Anticommuting sets for the transverse-field Ising model on an infinite stub chain

Each site has a spin ½ with Pauli matrices X, Y, Z, and a string is a product of these. H is the sum of h over all shifts of the site numbers by multiples of 3. Enclose the ground-state energy per cell, e₀, for
  (a) h = Z₁Z₂ + Z₁Z₃ + Z₃Z₄ − 3X₁ − X₂ − 4X₃
  (b) h = 3Z₁Z₂ + Z₁Z₃ + 2Z₃Z₄ − 2X₁ − 2X₂ − 5X₃
  (c) h = 2Z₁Z₂ + 2Z₁Z₃ + 3Z₃Z₄ − 3X₁ − X₂ − 2X₃

Bounds are rounded outwards (lower ones down, upper ones up). Percentages come from the rounded numbers as printed.

(a) Giving each term its own lowest eigenvalue, e₀ ≥ −11. After averaging the state over shifts, a string and its shifts have the same mean. These terms anticommute:
  Z₁Z₂ with X₁, X₂
  Z₁Z₃ with X₁, X₃
  Z₃Z₄ with X₃, X₄
A sum Σ aP of mutually anticommuting strings squares to Σ a², so it is at least −√(Σ a²). Splitting the terms into such groups,
  −3X₁ + Z₁Z₃ ≥ −√(9 + 1) = −√10
  −X₂ + Z₁Z₂ ≥ −√(1 + 1) = −√2
  −4X₃ + Z₃Z₄ ≥ −√(16 + 1) = −√17
and e₀ ≥ −√2 − √10 − √17 ≥ −8.6996.

Putting a = ⟨P⟩ gives Σ⟨P⟩² ≤ 1 on any such set. These inequalities can be added with weights, even where the sets overlap. The weighted sets
  5 × {Z₁Z₂, X₁}
  3 × {Z₁Z₂, X₂}
  4 × {Z₁Z₃, X₁}
  4 × {Z₁Z₃, X₃}
  8 × {Z₃Z₄, X₃}
add up to 8⟨Z₁Z₂⟩² + 8⟨Z₁Z₃⟩² + 8⟨Z₃Z₄⟩² + 9⟨X₁⟩² + 3⟨X₂⟩² + 12⟨X₃⟩² ≤ 24. By Cauchy–Schwarz, with each squared coupling divided by its coefficient in that sum,
  ⟨h⟩² ≤ 24·(1/8 + 1/8 + 1/8 + 9/9 + 1/3 + 16/12) = 73,
so e₀ ≥ −√73 ≥ −8.5441.

For an upper bound, take the state (unnormalized, with Z = 1 on ↑), repeated every three sites:
  4|↑↑↑⟩ + 5|↑↑↓⟩ + 5|↑↓↑⟩ + 6|↑↓↓⟩ + 6|↓↑↑⟩ + 5|↓↑↓⟩ + 4|↓↓↑⟩ + 4|↓↓↓⟩ on sites 1, 2 and 3, with ⟨X₁⟩ = 62/65, ⟨Z₁⟩ = 3/65, ⟨X₂⟩ = 188/195, ⟨X₃⟩ = 64/65, ⟨Z₃⟩ = −3/65, ⟨Z₁Z₂⟩ = −49/195, ⟨Z₁Z₃⟩ = −31/195
A term's mean is the product of its parts' means in the blocks. This gives ⟨h⟩ = −49/195 − 31/195 + (−3/65)·(3/65) − 3·(62/65) − 188/195 − 4·(64/65) ≤ −8.1764.

Hence −8.5441 ≤ e₀ ≤ −8.1764, a gap of 4.5% of the trial energy's depth below the spectrum's mean (at 0). A ring of 12 sites gives −8.271 (uncertified).

(b) Term by term, e₀ ≥ −15. Grouping the terms,
  −2X₁ + Z₁Z₃ ≥ −√(4 + 1) = −√5
  −2X₂ + 3Z₁Z₂ ≥ −√(4 + 9) = −√13
  −5X₃ + 2Z₃Z₄ ≥ −√(25 + 4) = −√29
and e₀ ≥ −√5 − √13 − √29 ≥ −11.2268.

The weighted sets
  4 × {Z₁Z₂, X₁}
  4 × {Z₁Z₂, X₂}
  3 × {Z₁Z₃, X₃}
  6 × {Z₃Z₄, X₃}
add up to 8⟨Z₁Z₂⟩² + 3⟨Z₁Z₃⟩² + 6⟨Z₃Z₄⟩² + 4⟨X₁⟩² + 4⟨X₂⟩² + 9⟨X₃⟩² ≤ 17. By Cauchy–Schwarz,
  ⟨h⟩² ≤ 17·(9/8 + 1/3 + 4/6 + 4/4 + 4/4 + 25/9) = 8449/72,
so e₀ ≥ −10.8327.

For an upper bound, start from the state with X₁ = X₂ = X₃ = 1, repeated every three sites. With c = cos θ and s = sin θ, U = exp(iθG/2) has U†PU = cP + i·sPG if P anticommutes with G. Apply U, with all its repeats, in turn for
  G = Z₁Y₂, c₁ = 4/5, s₁ = −3/5
  G = Y₃Z₄, c₂ = 24/25, s₂ = −7/25
Only products of the fixed strings have nonzero means in the starting state, so ⟨Z₁Z₂⟩ = s₁ = −3/5, ⟨Z₁Z₃⟩ = 0, ⟨Z₃Z₄⟩ = s₂ = −7/25, ⟨X₁⟩ = c₁c₂ = 96/125, ⟨X₂⟩ = c₁ = 4/5, ⟨X₃⟩ = c₂ = 24/25. This gives ⟨h⟩ = 3·(−3/5) + 2·(−7/25) − 2·(96/125) − 2·(4/5) − 5·(24/25) = −10.296.

Hence −10.8327 ≤ e₀ ≤ −10.296, a gap of 5.2% of the trial energy's depth below the spectrum's mean (at 0). A ring of 12 sites gives −10.400.

(c) Term by term, e₀ ≥ −13. Grouping the terms,
  −X₂ + 2Z₁Z₂ ≥ −√(1 + 4) = −√5
  −2X₃ + 2Z₁Z₃ ≥ −√(4 + 4) = −2√2
  −3X₄ + 3Z₃Z₄ ≥ −√(9 + 9) = −3√2
and e₀ ≥ −5√2 − √5 ≥ −9.3072.

The weighted sets
  2 × {Z₁Z₂, X₁}
  3 × {Z₁Z₂, X₂}
  5 × {Z₁Z₃, X₁}
  6 × {Z₃Z₄, X₃}
  2 × {Z₃Z₄, X₄}
add up to 5⟨Z₁Z₂⟩² + 5⟨Z₁Z₃⟩² + 8⟨Z₃Z₄⟩² + 9⟨X₁⟩² + 3⟨X₂⟩² + 6⟨X₃⟩² ≤ 18. By Cauchy–Schwarz,
  ⟨h⟩² ≤ 18·(4/5 + 4/5 + 9/8 + 9/9 + 1/3 + 4/6) = 1701/20,
so e₀ ≥ −9.2223.

For an upper bound, take these blocks side by side, repeated every three sites:
  |↑⟩ + 4|↓⟩ on site 1, with ⟨X₁⟩ = 8/17, ⟨Z₁⟩ = −15/17
  4|↑⟩ + |↓⟩ on site 2, with ⟨X₂⟩ = 8/17, ⟨Z₂⟩ = 15/17
  5|↑⟩ + |↓⟩ on site 3, with ⟨X₃⟩ = 5/13, ⟨Z₃⟩ = 12/13
This gives ⟨h⟩ = 2·(−15/17)·(15/17) + 2·(−15/17)·(12/13) + 3·(12/13)·(−15/17) − 3·(8/17) − 8/17 − 2·(5/13) ≤ −8.2810.

Hence −9.2223 ≤ e₀ ≤ −8.2810, a gap of 11% of the trial energy's depth below the spectrum's mean (at 0). A ring of 12 sites gives −8.352.